Matching powers in a factorization for a cosine potential between two walls

(a) A particle on 0 < θ < π, with ψ = 0 at both ends, has H = −d²/dθ² + V with V = −35/32 + (11/8) cos θ − (9/8) cos 2θ + (1/8) cos 3θ − (1/32) cos 4θ (ħ²/2m = 1). E₀ is its lowest energy. Choose the factorization so as to cancel as much of V as possible. Does it give E₀ exactly?
(b) As in (a), with V = −47/32 + (11/4) cos θ − (3/2) cos 2θ + (1/4) cos 3θ − (1/32) cos 4θ.

Bounds are rounded outwards (lower ones down, upper ones up). Percentages come from the rounded numbers as printed.

(a) Writing ψ = f(θ) sin θ turns H into −∇² + V on f, where ∇²f = f″ + 2f′ cot θ, with weight sin²θ, and V gains the constant 1. With c = cos θ ∈ [−1, 1] and the constant 1 included, V = −c⁴/4 + c³/2 − 2c² + c + 1.

For real W(θ), integrating ‖f′ + Wf‖² by parts gives H = A†A + U, with A = d/dθ + W and U = V + div W − W², where div W = W′ + 2W cot θ. As A†A ≥ 0, E₀ ≥ inf U, and a number lies under U if the difference can be written with no negative term. Take W = (ac + b) sin θ, and cancel the coefficients in U of
  c⁴: a² − 1/4 = 0, take a = 1/2
  c³: 2ab + 1/2 = b + 1/2 = 0, so b = −1/2

With W = (c/2 − 1/2) sin θ,
  div W = 2c² − 3c/2 − 1/2 and W² = −c⁴/4 + c³/2 − c/2 + 1/4
  U = 1/4
is constant. A annihilates χ = exp(−∫W), and χ is smooth and bounded. So E₀ = 1/4 exactly.

For comparison: take f = 1 − c/2, so that f′ = (1/2) sin θ. Averaging over the normalized measure, ⟨cⁿ⁺²⟩/⟨cⁿ⟩ = (n + 1)/(n + 4) and odd moments vanish, so ⟨c²⟩ = 1/4, ⟨c⁴⟩ = 1/8 and ⟨c⁶⟩ = 5/64. Then
  norm = ⟨c²/4 − c + 1⟩ = 1/16 + 1 = 17/16
  kinetic = ⟨−c²/4 + 1/4⟩ = −1/16 + 1/4 = 3/16
  potential = ⟨−c⁶/16 + 3c⁵/8 − 5c⁴/4 + 11c³/4 − 11c²/4 + 1⟩ = −5/1024 − 5/32 − 11/16 + 1 = 155/1024
and E₀ ≤ (3/16 + 155/1024)/(17/16) = 347/1088 < 0.319. That is too high by 1.7% of the zero-point energy (4.00).

(b) With c = cos θ ∈ [−1, 1] and the constant 1 included, V = −c⁴/4 + c³ − 11c²/4 + 2c + 1.

Take W = (ac + b) sin θ, and cancel the coefficients in U of
  c⁴: a² − 1/4 = 0, take a = 1/2
  c³: 2ab + 1 = b + 1 = 0, so b = −1

With W = (c/2 − 1) sin θ,
  div W = 2c² − 3c − 1/2 and W² = −c⁴/4 + c³ − 3c²/4 − c + 1
  U = −1/2
is constant. A annihilates χ = exp(−∫W), and χ is smooth and bounded. So E₀ = −1/2 exactly.

For comparison: take f = 1 − c + c², so that f′ = (1 − 2c) sin θ. Averaging over the normalized measure, ⟨cⁿ⁺²⟩/⟨cⁿ⟩ = (n + 1)/(n + 4) and odd moments vanish, so ⟨c²⟩ = 1/4, ⟨c⁴⟩ = 1/8, ⟨c⁶⟩ = 5/64 and ⟨c⁸⟩ = 7/128. Then
  norm = ⟨c⁴ − 2c³ + 3c² − 2c + 1⟩ = 1/8 + 3/4 + 1 = 15/8
  kinetic = ⟨−4c⁴ + 4c³ + 3c² − 4c + 1⟩ = −1/2 + 3/4 + 1 = 5/4
  potential = ⟨−c⁸/4 + 3c⁷/2 − 11c⁶/2 + 11c⁵ − 27c⁴/2 + 21c³/2 − 15c²/4 + 1⟩ = −7/512 − 55/128 − 27/16 − 15/16 + 1 = −1059/512
and E₀ ≤ (5/4 − 1059/512)/(15/8) = −419/960 < −0.436. That is too high by 1.2% of the zero-point energy (5.50).